Contact forces on a line: energy bounds for AAAABC with masses 2 : 2 : 1

Particles on a continuous line, at zero total momentum, have H = Σpᵢ²/2mᵢ − Σgᵢⱼ δ(xᵢ − xⱼ), with ħ = 1, masses m_A = 2, m_B = 2 and m_C = 1, and couplings g_AA = 0, g_AB = 4, g_AC = 2 and g_BC = −1. Like particles are bosons. Bound the bottom E of the spectrum of AAAABC, and test its stability.

Bounds given as decimals are rounded outwards (lower ones down, upper ones up), and decimal values of ε down. Percentages come from the printed numbers.

Pairs. If the kinetic energy is shared out as Σaᵢⱼpᵢⱼ², with pᵢⱼ conjugate to xᵢ − xⱼ, each attractive pair contributes at least −g²/4a. With μ the reduced mass, the naive a = 1/(10μ) drops the pairs' overall motion, and Hall and Post's a = (mᵢ + mⱼ)/(2μΣm) does not. Their optimized version also mixes spectators' momenta into each pᵢⱼ (particles are numbered alphabetically). Percentages are gaps to the best upper bound, relative to its size.
The attractive pairs AB and AC get a = (1/10, 3/20) and E ≥ 4 × (−40) + 4 × (−20/3) = −560/3 (305%), or a = (2/11, 9/44) and E ≥ 4 × (−22) + 4 × (−44/9) = −968/9 (133%). With p₁₅ = (p₁ − p₅)/2 − (9/38)(p₂ + p₃ + p₄) − (21/190)p₆ and p₁₆ = (p₁ − p₆)/2 + (9/74)(p₂ + p₃ + p₄) + (69/370)p₅, the shares can be a = (0.38886, 0.27025), rounded down, and E ≥ −55.95 (21%).

Orderings. Cut space into the orderings of the particles, and split each contact's g into shares y and y′ for the two orderings that meet there. In one ordering, give the particles numbers u that step up by y from left to right. Completing the squares |∂ᵢΨ + 2mᵢuᵢΨ|², with Σmu shifted to 0, absorbs those shares and leaves the energy ε = −2[Σmu² − (Σmu)²/Σm], so E ≥ min ε. One choice is y = g/2. Another is Barta's, 2mᵢuᵢ = −∂ᵢ ln ψ for ψ = exp(−Σκᵢⱼ|xᵢ − xⱼ|) with κ = μg, and then ε is ψ's local energy. Mirror images are counted together.
Here κ = 0 (AA), 4 (AB), 4/3 (AC) and −2/3 (BC).
ordering | ε for y = g/2 | 2mu from ψ | its ε
AAAABC | −15 | −16/3, −16/3, −16/3, −16/3, 50/3, 14/3 | −979/9
AAAACB | −25/11 | −16/3, −16/3, −16/3, −16/3, 6, 46/3 | −947/9
AAABAC | −852/11 | −16/3, −16/3, −16/3, 26/3, 8/3, 14/3 | −475/9
AAABCA | −280/11 | −16/3, −16/3, −16/3, 26/3, 2, 16/3 | −443/9
AAACAB | −564/11 | −16/3, −16/3, −16/3, 10/3, −8/3, 46/3 | −787/9
AAACBA | −210/11 | −16/3, −16/3, −16/3, 10/3, 22/3, 16/3 | −427/9
AABAAC | −884/11 | −16/3, −16/3, 2/3, 8/3, 8/3, 14/3 | −259/9
AABACA | −1332/11 | −16/3, −16/3, 2/3, 8/3, 2, 16/3 | −227/9
AABCAA | −295/11 | −16/3, −16/3, 2/3, −2/3, 16/3, 16/3 | −259/9
AACAAB | −500/11 | −16/3, −16/3, 2/3, −8/3, −8/3, 46/3 | −691/9
AACABA | −1236/11 | −16/3, −16/3, 2/3, −8/3, 22/3, 16/3 | −331/9
ABAAAC | −60 | −16/3, −22/3, 8/3, 8/3, 8/3, 14/3 | −331/9
ABAACA | −980/11 | −16/3, −22/3, 8/3, 8/3, 2, 16/3 | −299/9
ACAAAB | −372/11 | −16/3, −2, −8/3, −8/3, −8/3, 46/3 | −659/9
BAAAAC | −180/11 | −46/3, 8/3, 8/3, 8/3, 8/3, 14/3 | −691/9
Halving is limited by AABACA, where u = (0, 0, 2, 4, 5, 6) and E ≥ −2[137 − 29²/11] = −1332/11 (163%). Barta's choice is limited by AAAABC, and gives E ≥ −979/9 (136%).

Best shares. Maximizing min ε, with y + y′ ≥ g at each contact, is a convex problem, whose solution is rounded here. The last column compares its multipliers with the orderings' probabilities in the best one-term trial state, each rounded so that they add up to 1.
ordering | y | ε | probability
AAAABC | 0, 0, 0, 3.66, −1.26 | −47.93 | 0.083 / 0.048
AAAACB | 0, 0, 0, 3.14, 0.26 | −48.00 | 0.025 / 0.017
AAABAC | 0, 0, 2.57, 0.34, 0.74 | −48.13 | 0.107 / 0.099
AAABCA | 0, 0, 3.03, −1.06, 1.26 | −48.05 | 0.065 / 0.069
AAACAB | 0, 0, 2.1, −1.14, 2.95 | −48.18 | 0.034 / 0.024
AAACBA | 0, 0, 2.42, 0.06, 1.05 | −48.25 | 0.043 / 0.046
AABAAC | 0, 1.53, 1.43, 0, 1.21 | −48.12 | 0.116 / 0.132
AABACA | 0, 1.83, 0.97, 0.16, 0.79 | −47.83 | 0.072 / 0.092
AABCAA | 0, 2.11, −0.5, 1.84, 0 | −48.16 | 0.055 / 0.067
AACAAB | 0, 1.22, −0.1, 0, 3.11 | −48.13 | 0.042 / 0.032
AACABA | 0, 1.44, −0.42, 1.89, 0.89 | −48.02 | 0.054 / 0.062
ABAAAC | 0.52, 2.47, 0, 0, 1.44 | −47.98 | 0.107 / 0.122
ABAACA | 0.72, 2.17, 0, 0.56, 0.56 | −48.15 | 0.069 / 0.085
ACAAAB | 0.43, 0.78, 0, 0, 3.28 | −48.06 | 0.052 / 0.043
BAAAAC | 3.48, 0, 0, 0, 1.57 | −48.09 | 0.076 / 0.062
So E ≥ −48.25, and with six decimals in y, E ≥ −48.06 (4.3%, 0.1 s).

Upper bounds. The state exp(−Σ c × gap between neighbours) is continuous if each rate c depends only on the two groups that the gap separates, and an ordering then has weight Π1/c, as does its mirror image.
Barta's ψ has c = 16/3 (A|AAABC), 46/3 (B|AAAAC), 14/3 (C|AAAAB), 32/3 (AA|AABC), 38/3 (AB|AAAC), 22/3 (AC|AAAB), 64/3 (BC|AAAA), 16 (AAA|ABC) and 10 (AAB|AAC), and the weighted mean of its ε gives E ≤ −43.51. Rates (6.6, 13, 4.6, 12, 13, 8.7, 18, 16, 12) give −45.57, and a sum of six such terms gives −46.07 (10 s).

Result. The same method bounds the fragments, whose energies are the break-up thresholds. For the whole cluster, −48.06 ≤ E ≤ −46.07. The thresholds obey E(AAAAB) ≥ −37.35, E(AAABC) ≥ −33.51, E(AAAB) + E(AC) ≥ −28.34 and E(AABC) + E(AA) ≥ −20.23, and the rest are no lower than the last, so AAAABC is stable by at least 8.7.